One electron on the bare nuclei of C₂H₄ClP (SMILES C=C(P)Cl)

The 8 nuclei of C₂H₄ClP are fixed by this idealized Z-matrix, in bohr and degrees:
C1
C2 C1 2.5
P3 C2 3.45 C1 121
Cl4 C2 3.25 C1 121 P3 180
H5 C1 2.05 C2 122 P3 0
H6 C1 2.05 C2 121 P3 180
H7 P3 2.65 C2 98 C1 65
H8 P3 2.65 C2 98 C1 160
One nonrelativistic electron in ℝ³ has H = −½Δ − Σ Zᵢ/rᵢ in atomic units. We enclose the deepest levels of this ion, C₂H₄ClP⁴⁷⁺.

Bounds are rounded outwards (lower ones down, upper ones up). Percentages come from the printed numbers.

Near a nucleus Z, the other 7 attract by Φ + U₁ + U₂ + …, where the multipole Uₗ has the angular mean square (Mₗrˡ)²/(2l+1), so M₁ is the field. Its 1s level should be near e = −Z²/2 − Φ. Distances are shown rounded, but all sums use them unrounded.
P3: Φ = 6/5.20 + 6/3.45 + 17/5.74 + 1/5.50 + 1/7.12 + 2×1/2.65 ≈ 6.930, so e ≈ −119.430. The fields, 0.52 from Cl4, 0.50 from C2, 0.22 from C1, 0.14 from H7 and 3 more, combine to M₁ = 1.19; M₂ = 0.193 and M₃ = 0.067.
Cl4: Φ = 6/5.02 + 6/3.25 + 15/5.74 + 1/6.94 + 1/5.33 + 1/7.07 + 1/5.43 ≈ 6.310, so e ≈ −150.810. The fields, 0.57 from C2, 0.45 from P3, 0.24 from C1, 0.035 from H6 and 3 more, combine to M₁ = 1.26; M₂ = 0.264 and M₃ = 0.063.

Cutting space into disjoint balls and their exterior, with Neumann conditions, lowers every level. For a nucleus alone in a ball of radius d, the slopes of hydrogen's regular s and p solutions at Zd give floors, in units of Z²: Cl (d = 0.9) has its first two levels above −0.501×289 and −0.126×289; P (d = 1) has its first two levels above −0.501×225 and −0.126×225; C (d = 0.7) has no level under −0.522×36; H (d = 0.6) has no level under −2.557. In Cl4's ball the others attract by at most Σ Z/(distance − 0.9) ≈ 6/4.12 + 6/2.35 + 15/4.84 + 1/6.04 + 1/4.43 + 1/6.17 + 1/4.53, which rounds up to 7.9. The exterior's potential is harmonic, so it is lowest on some ball's surface. For each ball, here are that attraction, the floors under its first two levels, and the floor under the potential on its surface.
ball | others | first | second | surface
C1 | 12.5 | −31.3 | – | −21.1
C2 | 16.6 | −35.4 | – | −25.2
P3 | 9.1 | −121.9 | −37.5 | −24.1
Cl4 | 7.9 | −152.7 | −44.4 | −26.8
H8 (the worst H) | 13.9 | −16.5 | – | −15.6
So at most 2 levels lie under ρ = −44.4, set by Cl4's second level, and the ground energy is at least −152.7, against −1152 for the united atom. The balls tried give no ρ a full hartree above the 1s levels of C, so those aren't enclosed.

With that count, Temple's lower bound lies about σ²/(−44.4 − e) under the energy of a trial function with variance σ². A plain 1s has σ² ≈ M₁²/Z² + 9M₂²/2Z⁴ + 45M₃²/Z⁶. The factor 1 + Σ Uₗ(1/(lZ²) + r/((l+1)Z)), over l ≤ L, cancels those multipoles and gains about 9M₁²/4Z⁴ + 15M₂²/2Z⁶ + 525M₃²/8Z⁸.
P3: σ² ≈ 1.19²/225 + 0.193²/11250 + 0.067²/253125 ≈ 0.0063, and with every remainder bounded it is at most 0.0063, costing 0.0063/75.0 = 8.4×10⁻⁵. Polarizing gains 6.3×10⁻⁵ + 2.5×10⁻⁸ + 1.1×10⁻¹⁰, and leaves σ² ≤ 3.8×10⁻⁶, 4.8×10⁻⁸, 2.9×10⁻⁸ for L = 1, 2, 3.
Cl4: σ² ≈ 1.26²/289 + 0.264²/18560 + 0.063²/536390 ≈ 0.0055, and with every remainder bounded it is at most 0.0055, costing 0.0055/106 = 5.2×10⁻⁵. Polarizing gains 4.3×10⁻⁵ + 2.2×10⁻⁸ + 3.7×10⁻¹¹, and leaves σ² ≤ 4.1×10⁻⁶, 2.2×10⁻⁸, 1.3×10⁻⁸ for L = 1, 2, 3.

Lehmann's method treats the 2 functions together: if (H−λ)(H−ρ) is negative on the span of m of them, m levels lie between λ and ρ. Terms between sites are bounded by Cauchy–Schwarz. This and Ritz's upper bounds take 0.2 s of interval arithmetic. The table has each level's enclosure without polarization, its widths before rounding as L grows, and the best enclosure.
level | near | L=0 | widths at L=1, 2, 3 | best | width/Φ
1 | Cl4 | [−150.810422, −150.810369] | 4×10⁻⁸, 2×10⁻¹⁰, 1×10⁻¹⁰ | [−150.810412332, −150.810412331] | 2×10⁻⁸%
2 | P3 | [−119.429795, −119.429710] | 5×10⁻⁸, 6×10⁻¹⁰, 3×10⁻¹⁰ | [−119.429772977, −119.429772976] | 1×10⁻⁸%

To more digits P3's e is in [−119.4297104, −119.4297103], so level 2 lies between 6.25×10⁻⁵ and 6.27×10⁻⁵ below it. The balls' −152.7 was 1.3% too low.